Forces and potentials from energy bounds for ¹A′, ³A′ and ³A″ in LiHeH⁴⁺ (isosceles triangle with apex angle 120°, R = 0.8 bohr)

Two electrons move in the continuum around fixed nuclei: He and H are each a distance R from Li, at an angle of 120°, where R = 0.8. In atomic units Ĥ = h₁ + h₂ + 1/r₁₂, with h = −∇²/2 − 2/r_He − 3/r_Li − 1/r_H. Energies omit the nuclear repulsion, 3/0.8 + 6/0.8 + 2/1.386 ≈ 12.693. The point group is Cs, with He at (0.61, 0, 0), Li at (−0.17, −0.15, 0) and H at (−0.70, 0.45, 0). In each of the sectors ¹A′ (totally symmetric), ³A′ and ³A″ (transforming like z), the levels are E₀ ≤ E₁ ≤ …, with each multiplet counted once. What does an enclosure of E₀ prove about the exact state?

Bounds are rounded outwards (lower ones and ρ down, upper ones up), and the factor 2λ + 2c − s is rounded up. Relative widths come from the printed numbers.

Certified lower bounds on the levels of h include −8.370 (1a′), −4.938 (2a′), −3.817 (3a′), −3.487 (1a″), −3.056 (4a′), −1.996 (2a″) and −1.861 (3a″). Their sums bound the levels of Ĥ, as the repulsion is positive. Bazley's projection, 1/r₁₂ ≥ (Q r₁₂ Q)⁻¹ with Q spanned by the pairs of 25 orbitals, restores part of it:

sector | some low configurations without repulsion | Bazley's E₀ ≥ | Bazley's E₁ ≥
¹A′ | (1a′)² −16.740, 1a′ 2a′ −13.308, 1a′ 3a′ −12.187 | −15.090 | −11.987
³A′ | 1a′ 2a′ −13.308, 1a′ 3a′ −12.187, 1a′ 4a′ −11.426 | −12.333 | −11.298
³A″ | 1a′ 1a″ −11.857, 1a′ 2a″ −10.366, 1a′ 3a″ −10.231 | −10.987 | −9.790

A normalized ψ of K correlated Gaussians has λ = ⟨Ĥ⟩ and r = (Ĥ − λ)ψ. Even with half its kinetic energy, h is certified to stay above −13.2. So with T the electrons' kinetic energy and any s > 0, Ĥ + c ≥ (T + s)/2 for c = 26.4 + s/2. Given ρ ≤ E₁ and μ ≥ ⟨r|(Ĥ + c)⁻¹|r⟩, the weighted Temple inequality bounds λ − E₀ by ε = μ(ρ + c)/(ρ − λ). Where Bazley's bound on E₀ is closer, ε is the distance to that. The part χ of ψ orthogonal to the exact state lies above ρ and has ⟨χ|Ĥ − E₀|χ⟩ ≤ ε, so ‖χ‖² ≤ b = ε/(ρ − λ) and ⟨χ|T|χ⟩ ≤ τ = 2ε + (2λ + 2c − s)b. By hydrogen's inequality ⟨χ|1/r|χ⟩ ≤ ‖χ‖‖∇χ‖, its 1/r₁₂ is at most √(bτ), and its Σ1/r over both electrons twice that. For an operator A ≥ 0, √⟨A⟩ obeys the triangle inequality, so the exact mean lies between the two values (√⟨ψ|A|ψ⟩ ± √⟨χ|A|χ⟩)², once the larger is divided by 1 − b. Each step is rounded outwards, with μ covering the rounding of λ, and each ± has one more unit in its last digit for the rounding of the root before it.

¹A′ has ρ = −11.987, s = 5 and c = 28.9. Some smaller bases give:

K | λ | μ | ε | b | τ | √(T in ψ) ± √τ | exact T
32 | −14.9738 | 0.00481 | 0.0273 | 0.00915 | 0.264 | 2.838 ± 0.515 | [5.3, 11.4]
64 | −14.97550 | 0.000607 | 0.00344 | 0.00116 | 0.0334 | 2.839 ± 0.184 | [7.0, 9.2]
128 | −14.975710 | 6.58×10⁻⁵ | 0.000373 | 0.000125 | 0.00361 | 2.8385 ± 0.0602 | [7.71, 8.41]

At K = 256 (54 s), λ = −14.9757317 and μ = 7.80×10⁻⁶. Rounding up, ε = 0.0000442, b = 0.0000442/2.9887317 = 1.48×10⁻⁵, τ = 2·0.0000442 + 22.85·1.48×10⁻⁵ = 0.000427 and √(bτ) = 7.95×10⁻⁵.

A | mean in ψ | its root ± √(bound in χ) | exact mean | relative width
T | 8.05736 | 2.8385 ± 0.0208 | [7.93, 8.18] | 3.1%
1/r₁₂ | 1.637625 | 1.27970 ± 0.00893 | [1.614, 1.661] | 2.9%
Σ1/r_He | 3.05187 | 1.7470 ± 0.0128 | [3.007, 3.097] | 2.9%
Σ1/r_Li | 5.40122 | 2.3241 ± 0.0128 | [5.34, 5.47] | 2.4%
Σ1/r_H | 2.36332 | 1.5373 ± 0.0128 | [2.324, 2.403] | 3.3%

³A′ has ρ = −11.298, s = 5 and c = 28.9. Some smaller bases give:

K | λ | μ | ε | b | τ | √(T in ψ) ± √τ | exact T
32 | −12.310 | 0.00902 | 0.023 | 0.0228 | 0.689 | 2.916 ± 0.832 | [4, 15]
64 | −12.3135 | 0.00120 | 0.0195 | 0.0193 | 0.583 | 2.917 ± 0.765 | [4.6, 13.9]
128 | −12.31397 | 0.000176 | 0.00305 | 0.00301 | 0.0910 | 2.916 ± 0.303 | [6.8, 10.4]

At K = 256 (53 s), λ = −12.314029 and μ = 2.20×10⁻⁵. Rounding up, ε = 0.000382, b = 0.000382/1.016029 = 0.000376, τ = 2·0.000382 + 28.18·0.000376 = 0.0114 and √(bτ) = 0.00208.

A | mean in ψ | its root ± √(bound in χ) | exact mean | relative width
T | 8.5059 | 2.916 ± 0.108 | [7.8, 9.2] | 16%
1/r₁₂ | 0.96204 | 0.9808 ± 0.0458 | [0.87, 1.06] | 20%
Σ1/r_He | 3.47253 | 1.8635 ± 0.0646 | [3.23, 3.72] | 14%
Σ1/r_Li | 4.22202 | 2.0548 ± 0.0646 | [3.96, 4.50] | 13%
Σ1/r_H | 2.17083 | 1.4734 ± 0.0646 | [1.98, 2.37] | 18%

³A″ has ρ = −9.79, s = 5 and c = 28.9. Some smaller bases give:

K | λ | μ | ε | b | τ | √(T in ψ) ± √τ | exact T
32 | −10.9695 | 0.00297 | 0.0175 | 0.0149 | 0.495 | 2.554 ± 0.705 | [3.4, 10.8]
64 | −10.9705 | 0.000732 | 0.0119 | 0.0101 | 0.336 | 2.554 ± 0.581 | [3.8, 10.0]
128 | −10.97077 | 0.000141 | 0.00229 | 0.00194 | 0.0645 | 2.554 ± 0.255 | [5.2, 8.0]

At K = 256 (73 s), λ = −10.970814 and μ = 3.03×10⁻⁵. Rounding up, ε = 0.000491, b = 0.000491/1.180814 = 0.000416, τ = 2·0.000491 + 30.86·0.000416 = 0.0139 and √(bτ) = 0.00241.

A | mean in ψ | its root ± √(bound in χ) | exact mean | relative width
T | 6.5246 | 2.554 ± 0.119 | [5.9, 7.2] | 20%
1/r₁₂ | 0.84125 | 0.9172 ± 0.0492 | [0.75, 0.94] | 23%
Σ1/r_He | 2.36958 | 1.5393 ± 0.0696 | [2.16, 2.59] | 18%
Σ1/r_Li | 3.87333 | 1.9681 ± 0.0696 | [3.60, 4.16] | 14%
Σ1/r_H | 1.97756 | 1.4063 ± 0.0696 | [1.78, 2.18] | 20%

The total energy E is E₀ ∈ [λ − ε, λ] plus the centres' own [12.6933, 12.6934]. The virial theorem gives the force on a uniform stretch, −R dE/dR = E + ⟨T⟩:

state | E | E + ⟨T⟩ | dE/dR | the frame tends to
¹A′ | [−2.2825, −2.2823] | [5.6475, 5.8977] | [−7.38, −7.05] | expand
³A′ | [0.3788, 0.3794] | [8.1788, 9.5794] | [−12.0, −10.2] | expand
³A″ | [1.7219, 1.7226] | [7.6219, 8.9226] | [−11.2, −9.5] | expand

The exact means are ordered (with chains of overlapping ones in braces) as follows.
T: ³A″ < {³A′, ¹A′}
1/r₁₂: {³A″, ³A′} < ¹A′
Σ1/r_He: ³A″ < ¹A′ < ³A′
Σ1/r_Li: {³A″, ³A′} < ¹A′
Σ1/r_H: {³A″, ³A′, ¹A′}, where ³A″ lies below ¹A′